Four spinless fermions in a tilted box with a barrier, in one dimension

Four spinless fermions (ħ = m = 1) move in the continuum between hard walls at x = ±8, in the potential v(x) = 0.05x + 4χ[−0.5, 0.5], where χ is 1 on its interval and 0 elsewhere. They have the softened dipolar repulsion w(r) = 2/(r² + 1)^(3/2). E is the lowest level, and E′ the second level.

Bounds, including those on one-particle levels and Onsager's cost, are rounded outwards (lower ones down, upper ones up). Gaps come from the printed numbers.

The lowest one-particle levels are:
orbital | free wavenumber | energy to first order in v | certified at least
1 | (1/16)π | 0.019 + 0.498 | −0.144
2 | (1/8)π | 0.077 + 0.006 | 0.121
3 | (3/16)π | 0.173 + 0.486 | 0.263
4 | (1/4)π | 0.308 + 0.025 | 0.515
5 | (5/16)π | 0.482 + 0.462 | 0.530
6 | (3/8)π | 0.694 + 0.054 | 0.922
7 | (7/16)π | 0.945 + 0.428 | 1.073
8 | (1/2)π | 1.234 + 0.091 | 1.475
Dropping w gives E ≥ −0.144 + 0.121 + 0.263 + 0.515 = 0.755.

Onsager: w is positive definite, so the four particles with countercharges 0.6, 0.6, 0.4 and 0.4 at −6, −2.75, 2.25 and 5.5 have energy ≥ 0, self-terms included. In place of their repulsion, v gains 0.6w(|x + 6|) + 0.6w(|x + 2.75|) + 0.4w(|x − 2.25|) + 0.4w(|x − 5.5|), at a cost of ½(4 + 0.6² + 0.6² + 0.4² + 0.4²)w(0) + 0.52w(3.25) + 0.24w(5) + 0.48w(8.25) + 0.24w(11.5) ≤ 5.073. The new levels give E ≥ 0.517 + 0.721 + 0.817 + 1.012 − 5.073 = −2.006, worse than dropping w.

A preliminary trial state gives E ≤ 1.05. Bazley's inequality w ≥ P[P(w + c)⁻¹P]⁻¹P − c holds for any projection P and shift c > 0. If P keeps the orbital products with energy under the cutoff 1.05 + 6c, all others stay at or above 1.05, and a finite matrix gives the bound. Projected singly, the pairs in the orbitals (1,2,3,4), even or odd under exchange, would trade means for harmonic means:
pair | number | ⟨w⟩ | 1/⟨1/(w + 0.05)⟩ − 0.05
(1,2) odd | 1 | 0.466 − 0.319 ≈ 0.147 | 0.069
(1,3) odd | 1 | 0.0058 − 0.0002 ≈ 0.0056 | 0.0050
(1,4) odd | 1 | 0.381 − 0.206 ≈ 0.175 | 0.062
(2,3) odd | 1 | 0.0119 − 0.0005 ≈ 0.0114 | 0.0088
(2,4) odd | 1 | 0.389 − 0.226 ≈ 0.163 | 0.043
(3,4) odd | 1 | 0.099 − 0.060 ≈ 0.039 | 0.016
First order is about 0.755 + 0.147 + 0.0056 + 0.175 + 0.0114 + 0.163 + 0.039 ≈ 1.296. The cutoff 1.35 keeps six states and gives 0.939. The best trial state's main configurations in the first eight orbitals have these uncertified weights.
orbitals | energy | in that matrix's lowest state | in the best trial state
(1,2,3,5) | −0.144 + 0.121 + 0.263 + 0.530 = 0.770 | 0.7663 | 0.7467
(1,2,3,4) | −0.144 + 0.121 + 0.263 + 0.515 = 0.755 | 0.2284 | 0.1972
(2,3,4,5) | 0.121 + 0.263 + 0.515 + 0.530 = 1.429 | left out | 0.0186
(1,2,5,6) | −0.144 + 0.121 + 0.530 + 0.922 = 1.429 | left out | 0.0143
(1,2,3,6) | −0.144 + 0.121 + 0.263 + 0.922 = 1.162 | 0.0047 | 0.0094
(1,2,4,6) | −0.144 + 0.121 + 0.515 + 0.922 = 1.414 | left out | 0.0031
(1,2,6,8) | −0.144 + 0.121 + 0.922 + 1.475 = 2.374 | left out | 0.0018
all others | – | 0.0006 | 0.0089

Rayleigh–Ritz gives upper bounds, and gaps are relative to w's effect, 0.285.
c | cutoff | states | lower | upper | gap | time
0.05 | 1.35 | 6 | 0.93 | 1.09 | 56% | 30 ms
0.15 | 1.95 | 19 | 1.001 | 1.053 | 18% | 30 ms
0.3 | 2.85 | 67 | 1.026 | 1.043 | 6.0% | 40 ms
0.5 | 4.05 | 173 | 1.0344 | 1.0403 | 2.1% | 60 ms
1 | 7.05 | 724 | 1.0378 | 1.0395 | 0.60% | 0.28 s
At the fixed cutoff 4.05, c = 0.025 gives 1.0257, c = 0.25 gives 1.0322, c = 0.5 gives 1.0344 and c = 0.55 gives only the omitted states' 4.05 − 6 × 0.55 = 0.75. Altogether 1.0378 ≤ E ≤ 1.0395.

The same method encloses the other states.
state | bound without w | main orbitals and weight | lower | upper | minus E
second level | 0.770 | (1,2,3,4), 76% | 1.2800 | 1.2847 | [0.2405, 0.2469]
third level | 1.022 | (1,2,3,6), 50% | 1.4915 | 1.4936 | [0.4520, 0.4558]

Other repulsions give:
w | E | E′ − E
0.2/(r² + 1)^(3/2) | [0.79902, 0.79920] | [0.02060, 0.02104]
0.5/(r² + 1)^(3/2) | [0.84542, 0.84588] | [0.05668, 0.05809]
1/(r² + 1)^(3/2) | [0.91515, 0.91615] | [0.11645, 0.12305]
3/(r² + 1)^(3/2) | [1.1442, 1.1469] | [0.3481, 0.3668]